Ground-state energy of a 3:1:1 mixture of vortices with Z = 1, 3 and 20 in 2 dimensions

Classical vortices of the species P, Q and R, with charges Z = 1, 3 and 20, fill a plane in the proportions 3:1:1. The pair energy is −Z_i Z_j ln r. A rigid background of charge density −1 neutralizes them, so a formula unit takes the area 26. Bound E₀, the infimum of the energy per formula unit P₃QR over all periodic arrangements, with any cell.

Bounds are rounded outwards (lower ones down, upper ones up). Gaps and other differences come from the printed bounds.

Spread each charge over a disc of radius a. That can only lower the repulsions, and the smeared system's field energy is nonnegative. Undoing the self-energy and the change in the background's attraction leaves (Z²/2)(ln a − 1/4) − πZa²/4 per particle (Onsager, Lieb and Narnhofer). With one radius for all, the best area is ΣZ²/ΣZ = 412/26, so a = 2.246 and E₀ ≥ 12.1 (bounds use the unrounded a). It's better to let each cover just the background that it neutralizes, which gives Z²(½ ln a − 3/8):
species | a | bound per particle | number
P | 0.56419 | −0.661183 | 3
Q | 0.97721 | −3.478765 | 1
R | 2.5231 | 35.100238 | 1
The sum is E₀ ≥ 29.6379.

Neutral crystals can coexist as thick slabs, and their energies add. The table gives Ewald energies per particle. It has the pure crystals and the best compounds tried (overall or for this composition), whose free parameters are tuned within a range.
formula | structure type | if unmixed | change | value, at most
P | triangular | – | – | −0.660558
Q | triangular | – | – | −3.473150
R | triangular | – | – | 35.349742
QR | checkerboard | 15.938296 | −0.035 | 15.902943
P₂Q | double rows (b/a = 2.75) | −1.598089 | −0.00034 | −1.598432
P₂R | centred honeycomb | 11.342875 | −0.061 | 11.281463
QR₂ | snub square | 22.408778 | −0.023 | 22.385750
QR₂ | double rows (b/a = 3.73) | 22.408778 | −0.022 | 22.386475
P₄R | squares in squares | 6.541502 | −0.038 | 6.503370
Q₆R | triangles in triangles | 2.072977 | −0.020 | 2.052602
The lowest combination with the right composition is Q + (1/2) P₂R + (1/2) P₄R, with E ≤ 29.7075. Here P₂R is p6mm with a = 5.040, R at (0, 0), P at (1/3, 2/3). Here P₄R is p4mm with a = 4.899, R at (0, 0), P at (0.35, 1/2). This state is 0.0696 above the better smearing bound. Overlaps account (from unrounded values) for 0.4% (P–P), 10.8% (P–R), 1.0% (Q–Q) and 2.7% (R–R), and field energy for the rest.

More generally, replace each pair energy by a smooth h_ij(r) that is no larger. If the matrix of Fourier transforms ĥ_ij(k) is positive semidefinite, the sum of h over all pairs and self-pairs is a sum of squares over k, so keeping k = 0 alone gives E₀ ≥ [Σ n_i n_j ∫(h_ij − v_ij)/26 − Σ n_i h_ii(0)]/2, where n = 3, 1, 1 and v_ij is the true pair energy. A semidefinite program takes h_ij as a Gaussian-smoothed pair energy plus a polynomial in r² times a Gaussian, and interval arithmetic verifies it. Its dual is the relaxed optimum, a set of neighbour shells (uncertified, and counted only above 0.02 neighbours) that no crystal need have. The uniform discs aren't among these functions, which is why a low degree can do worse. The table has the nearest shell of the pairs with R. Gaps are relative to ΣZ² = 412, the coupling of a formula unit.
method | R around P | R around Q | R around R | lower bound | gap | seconds (per Gaussian width)
one radius | – | – | – | 12.1 | 4.3% | –
own radii | – | – | – | 29.6379 | 0.017% | –
degree 3 | – | – | – | 28.48 | 0.30% | 0.4
degree 7 | 0.99 at 3.04 | 0.12 at 3.46 | 7.48 at 5.01 | 29.502 | 0.050% | 1.0
degree 15 | 2.3 at 3.00 | 1.8 at 3.41 | 3.76 at 4.95 | 29.6615 | 0.011% | 2.5
degree 25 | 2.21 at 3.00 | 2.21 at 3.40 | 3.5 at 4.94 | 29.6664 | 0.010% | 3.5
So 29.6664 ≤ E₀ ≤ 29.7075. For comparison, Q has 6 Q around Q at 1.86; P₂R has 3 P around P at 2.91, 3 R around P at 2.91 and 6 R around R at 5.04; P₄R has 2 P around P at 1.04, 2 R around P at 2.99 and 4 R around R at 4.90.

Do the species mix? For one species with Z = 1 at density 1, the same method proves an energy ε of at least −0.66055872 per particle. By scaling, a fully separated state, whatever its crystals, has E ≥ Σ n Z²(ε + ¼ ln Z) ≥ 29.8949, and the pure crystals above give E ≤ 29.8950. The combination above is lower, so mixing saves between 0.1874 and 0.2286 per formula unit.